28 free fermions in a polyomino of 14 squares

· · A B C
· D E F G
H I J · ·
K L M N ·

A to N are unit squares. Spinless fermions fill the lowest 28 levels λₙ of the continuum −∇² in their union, which has hard walls. Bound each level and the total energy. How evenly do they spread?

Bounds are rounded outwards (lower ones down, upper ones up). Gaps and percentages come from the printed bounds.

With area 14, the Li–Yau bound on the sum is 2π×28²/14 ≥ 351.8. Cutting the region into rectangles, and freeing each side that isn't entirely wall, lowers every level. A rectangle's levels are π² times the sum of (half-waves/length)² along x and y:

piece | size | hard on | levels/π²
A | 1×1 | left, top | (1/2)² + (1/2)² = 1/2; (1/2)² + (3/2)² = 5/2; (3/2)² + (1/2)² = 5/2; too high: (3/2)² + (3/2)² = 9/2
BCFG | 2×2 | right, bottom, top | (1/4)² + (1/2)² = 5/16; (3/4)² + (1/2)² = 13/16; (1/4)² + 1 = 17/16; (3/4)² + 1 = 25/16; (5/4)² + (1/2)² = 29/16; (1/4)² + (3/2)² = 37/16; too high: (5/4)² + 1 = 41/16
DEIJLM | 2×3 | bottom | 0 + (1/6)² = 1/36; 0 + (1/2)² = 1/4; (1/2)² + (1/6)² = 5/18; (1/2)² + (1/2)² = 1/2; 0 + (5/6)² = 25/36; (1/2)² + (5/6)² = 17/18; 1 + (1/6)² = 37/36; 1 + (1/2)² = 5/4; 0 + (7/6)² = 49/36; (1/2)² + (7/6)² = 29/18; 1 + (5/6)² = 61/36; 0 + (3/2)² = 9/4; (3/2)² + (1/6)² = 41/18; 1 + (7/6)² = 85/36; (1/2)² + (3/2)² = 5/2; (3/2)² + (1/2)² = 5/2; too high: (3/2)² + (5/6)² = 53/18
HK | 1×2 | left, bottom, top | (1/2)² + (1/2)² = 1/2; (1/2)² + 1 = 5/4; (1/2)² + (3/2)² = 5/2; (3/2)² + (1/2)² = 5/2; too high: (3/2)² + 1 = 13/4
N | 1×1 | right, bottom, top | (1/2)² + 1 = 5/4; too high: (3/2)² + 1 = 13/4

Hard partitions raise every level:

piece | size | levels/π²
ABCEFG, HIJKLM | 3×2 | (1/3)² + (1/2)² = 13/36; (2/3)² + (1/2)² = 25/36; (1/3)² + 1 = 10/9; 1 + (1/2)² = 5/4; (2/3)² + 1 = 13/9; 1 + 1 = 2; (4/3)² + (1/2)² = 73/36; (1/3)² + (3/2)² = 85/36; (2/3)² + (3/2)² = 97/36; (4/3)² + 1 = 25/9; (5/3)² + (1/2)² = 109/36; 1 + (3/2)² = 13/4; (5/3)² + 1 = 34/9; too high: (4/3)² + (3/2)² = 145/36
D, N | 1×1 | 1 + 1 = 2; too high: 1 + 2² = 5

Crouzeix–Raviart levels μₙ on triangles of diameter at most h give 1/λₙ ≤ 1/μₙ + (0.1893h)² (Liu). This proves λ₃₀ ≥ 35.1, which lets the Lehmann–Goerisch method turn 29 piecewise polynomial Ritz functions into lower bounds. Level by level, there are four lower bounds and two upper ones:

n | ≥ cut | ≥ enclosing 5×4 box | ≥ Liu | ≥ Lehmann | ≤ Ritz | ≤ partitioned
1 | 0.27 | 1.01 | 2.52 | 2.53426 | 2.53427 | 3.57
2 | 2.46 | 2.19 | 3.41 | 3.42233 | 3.42235 | 3.57
3 | 2.74 | 2.86 | 5.19 | 5.21489 | 5.21491 | 6.86
4 | 3.08 | 4.04 | 6.44 | 6.47344 | 6.47345 | 6.86
5 | 4.93 | 4.16 | 7.24 | 7.28085 | 7.28086 | 10.97
6 | 4.93 | 5.94 | 9.90 | 9.96584 | 9.96586 | 10.97
7 | 4.93 | 6.02 | 10.97 | 11.05049 | 11.05051 | 12.34
8 | 6.85 | 6.93 | 11.15 | 11.23110 | 11.23113 | 12.34
9 | 8.01 | 7.13 | 11.67 | 11.74519 | 11.74522 | 14.26
10 | 9.32 | 8.78 | 12.67 | 12.73858 | 12.73859 | 14.26
11 | 10.14 | 9.10 | 13.86 | 13.94373 | 13.94375 | 19.74
12 | 10.48 | 10.26 | 14.99 | 15.09174 | 15.09176 | 19.74
13 | 12.33 | 10.48 | 16.84 | 16.95059 | 16.95061 | 19.74
14 | 12.33 | 11.44 | 18.39 | 18.60729 | 18.60736 | 19.74
15 | 12.33 | 11.86 | 19.33 | 19.51729 | 19.51734 | 20.02
16 | 13.43 | 12.33 | 19.60 | 19.73920 | 19.73921 | 20.02
17 | 15.42 | 13.42 | 19.96 | 20.13212 | 20.13214 | 23.31
18 | 15.90 | 14.82 | 22.06 | 22.29510 | 22.29519 | 23.31
19 | 16.72 | 15.42 | 22.44 | 22.71640 | 22.71651 | 26.60
20 | 17.88 | 15.81 | 24.22 | 24.48412 | 24.48427 | 26.60
21 | 22.20 | 16.18 | 25.17 | 25.44418 | 25.44442 | 27.42
22 | 22.48 | 16.67 | 26.05 | 26.34068 | 26.34096 | 27.42
23 | 22.82 | 17.00 | 27.15 | 27.47002 | 27.47033 | 29.89
24 | 23.30 | 18.97 | 27.84 | 28.19562 | 28.19613 | 29.89
25 | 24.67 | 19.73 | 28.52 | 28.89774 | 28.89834 | 32.08
26 | 24.67 | 19.76 | 29.13 | 29.49365 | 29.49452 | 32.08
27 | 24.67 | 19.96 | 30.91 | 31.32614 | 31.32751 | 37.29
28 | 24.67 | 21.73 | 32.18 | 32.60400 | 32.60727 | 37.29

Below, bracketing sums the cut and partitioned columns, and the finer Liu row and the last row sum theirs. The other rows are separate runs. Rows with a polynomial degree use Lehmann–Goerisch and Ritz, on meshes that are plain or graded towards the re-entrant corners. Liu's totals are compared with the last upper bound.

method | size | total ≥ | total ≤ | gap/upper | time
bracketing | 5 and 4 pieces | 373 | 569 | 34% | –
Liu, h = 0.35 | 632 edges | 438.8 | – | 13% | 0.1 s
Liu, h = 0.088 | 10592 edges | 499.8 | – | 1.0% | 2.5 s
degree 2 | 185 functions | no bound, as Ritz value 29 is 36.12 | 529.7 | – | 20 ms
degree 3 | 445 functions | 496.5 | 506.6 | 2.0% | 60 ms
degree 3, graded | 853 functions | 499.6 | 505.9 | 1.2% | 80 ms
degree 5, graded | 3621 functions | 504.9065 | 504.9148 | 0.0016% | 0.5 s

A uniform gas would have 2.00 particles per unit area. The trial determinant has these densities, uncertified:

   ·    · 1.81 2.24 1.86
   · 1.80 2.56 2.22 1.85
1.73 2.57 2.13    ·    ·
1.81 2.18 2.05 1.19    ·